Proving the ground-state spin of a sawtooth ring of 3 triangles as a hopping varies

The six sites have one orbital each, and the nine bonds are 1–2–3, 1–3, 1–4, 1–5, 2–4, 2–6, 3–5 and 3–6. The Hamiltonian is H = −t Σ hᵢⱼ + U Σ nᵢ↑nᵢ↓, where hᵢⱼ = Σσ (c†ᵢσ cⱼσ + h.c.) hops along a bond. Here t = 1 and U = 4, so energies are in units of t.

Let H(λ) be this Hamiltonian with the hopping on 1–2, 1–3 and 2–3 multiplied by λ. E(S) is the finite model's lowest energy with eight electrons and total spin S. Which spin is lowest at each point of 0.4 ≤ λ ≤ 1?

Lower bounds are rounded down, intervals where the spin is proved are rounded inwards, and those that contain a crossing outwards. Percentages come from the printed intervals.

Values on a grid prove nothing in between, but each E is a minimum of functions linear in λ, and so is concave. It therefore lies above the chord through any two lower bounds, between their points, and below the straight line ⟨H(λ)⟩ of any one trial state, whose slope is that state's hopping energy on the scaled bonds per unit λ. The lower bounds below come from verified Cholesky factorizations (the numbers of multiplets are 105 for S = 0 and 105 for S = 1; 0.1 s in all), and the lines from the lowest state at each point, rounded upwards.

λ | E(0) ≥ | line above E(0) | E(1) ≥ | line above E(1) | other spins ≥
0.4 | 3.7291 | 3.9308 − 0.5041λ | 3.4945 | 3.4371 + 0.1436λ | 4.7405
0.7 | 3.4813 | 4.2714 − 1.1285λ | 3.4696 | 3.6768 − 0.2958λ | 4.4715
0.715 | 3.4642 | 4.2909 − 1.1561λ | 3.4650 | 3.6909 − 0.3157λ | 4.4565
0.8 | 3.3595 | 4.4031 − 1.3043λ | 3.4236 | 4.3487 − 1.1562λ | 4.3689
1 | 3.0680 | 4.6667 − 1.5986λ | 3.1758 | 4.4944 − 1.3184λ | 4.1458

The lines above E(1) from λ = 0.4 and 0.7 meet at λ ≈ 0.5455, at a height of 3.5154. The nearest rival chord, under E(0), is at 3.6089 there and clears both ends too, so S = 1 on that whole interval. Between λ = 0.7 and 0.715, the chord under E(0) minus the line 3.6768 − 0.2958λ above E(1) goes from 0.01156 to −0.001103, which gives S = 1 from 0.7 up to 0.713. Between λ = 0.8 and 0.715, the chord under E(1) minus the line 4.4031 − 1.3043λ above E(0) goes from 0.06394 to −0.0055255, which gives S = 0 from 0.8 down to 0.722. The points were chosen one at a time, each near the middle of a long stretch that was still open. Using every interval's chords and the lines from its two ends, they decide this much:

point added | proved | share of the range left open
0.4 and 1 | S = 1 on (0.4, 0.588); S = 0 on (0.9, 1) | 52%
0.8 | S = 1 on (0.4, 0.619); S = 0 on (0.744, 1) | 21%
0.7 | S = 1 on (0.4, 0.712); S = 0 on (0.718, 1) | 1.0%
0.715 | S = 1 on (0.4, 0.7138); S = 0 on (0.7142, 1) | 0.067%

The triplet and the singlet cross somewhere in 0.7138 ≤ λ ≤ 0.7142. At λ = 0.715 their lines' slopes are −0.3157 and −1.1561, so raising λ favours the singlet.